Proving the ground-state spin of a tetrahedral d⁵ complex as the hopping varies

The cluster has eight orbitals and 11 electrons, with model parameters in eV:
- ion A: orbitals xz, yz, xy, z² and x²−y² at ε = −9, with xz, yz and xy raised by 1; U = 3, J = 0.5
- ligand L: orbitals xz, yz and xy at ε = 0; no interaction
Each atom has Σ εᵢnᵢ + U Σ nᵢ↑nᵢ↓, plus Kanamori's (U − 5J/2)nᵢnⱼ − 2J Sᵢ·Sⱼ + J(c†ᵢ↑c†ᵢ↓cⱼ↓cⱼ↑ + h.c.) for each pair of its orbitals. The hopping −t Σσ (c†ᵢσ cⱼσ + h.c.) has t = 1.2 for A(xz)–L(xz), A(yz)–L(yz) and A(xy)–L(xy). Ligand orbitals are named after the d orbitals whose symmetry they share.

Let H(λ) be this Hamiltonian with every hopping multiplied by λ. E(S) is the finite model's lowest energy with 11 electrons and total spin S. Which spin is lowest at each point of 1 ≤ λ ≤ 2?

Lower bounds are rounded down, intervals where the spin is proved are rounded inwards, and those that contain a crossing outwards. Percentages come from the printed intervals.

Values on a grid prove nothing in between, but each E is a minimum of functions linear in λ, and so is concave. It therefore lies above the chord through any two lower bounds, between their points, and below the straight line ⟨H(λ)⟩ of any one trial state, whose slope is that state's hopping energy per unit λ. The lower bounds below come from verified Cholesky factorizations (the numbers of multiplets are 1008 for S = 1/2 and 56 for S = 5/2; 1.8 s in all), and the lines from the lowest state at each point, rounded upwards.

λ | E(1/2) ≥ | line above E(1/2) | E(5/2) ≥ | line above E(5/2) | other spins ≥
1 | −27.4204 | −23.1309 − 4.2893λ | −28.2212 | −26.0878 − 2.1332λ | −27.5037
1.37 | −29.0808 | −22.6944 − 4.6614λ | −29.0839 | −25.6526 − 2.5044λ | −28.7864
1.4 | −29.2210 | −22.6605 − 4.6859λ | −29.1594 | −25.6194 − 2.5285λ | −28.8957
2 | −32.1543 | −22.0345 − 5.0598λ | −30.7935 | −25.0252 − 2.884λ | −31.2046

The lines above E(1/2) from λ = 1.4 and 2 meet at λ ≈ 1.67424, at a height of −30.5058. The nearest rival chord, under the other spins, is at −29.9510 there and clears both ends too, so S = 1/2 on that whole interval. Between λ = 1 and 1.37, the chord under E(1/2) minus the line −26.0878 − 2.1332λ above E(5/2) goes from 0.8006 to −0.070516, which gives S = 5/2 from 1 up to 1.340. Between λ = 2 and 1.4, the chord under E(5/2) minus the line −22.0345 − 5.0598λ above E(1/2) goes from 1.3606 to −0.04118, which gives S = 1/2 from 2 down to 1.418. The points were chosen one at a time, each near the middle of a long stretch that was still open. Using every interval's chords and the lines from its two ends, they decide this much:

point added | proved | share of the range left open
1 and 2 | S = 5/2 on (1, 1.3); S = 1/2 on (1.46, 2) | 16%
1.4 | S = 5/2 on (1, 1.368); S = 1/2 on (1.374, 2) | 0.60%
1.37 | S = 5/2 on (1, 1.3713); S = 1/2 on (1.3716, 2) | 0.030%

The sextet and the doublet cross somewhere in 1.3713 ≤ λ ≤ 1.3716. At λ = 1.37 their lines' slopes are −2.5044 and −4.6614, so raising λ favours the doublet.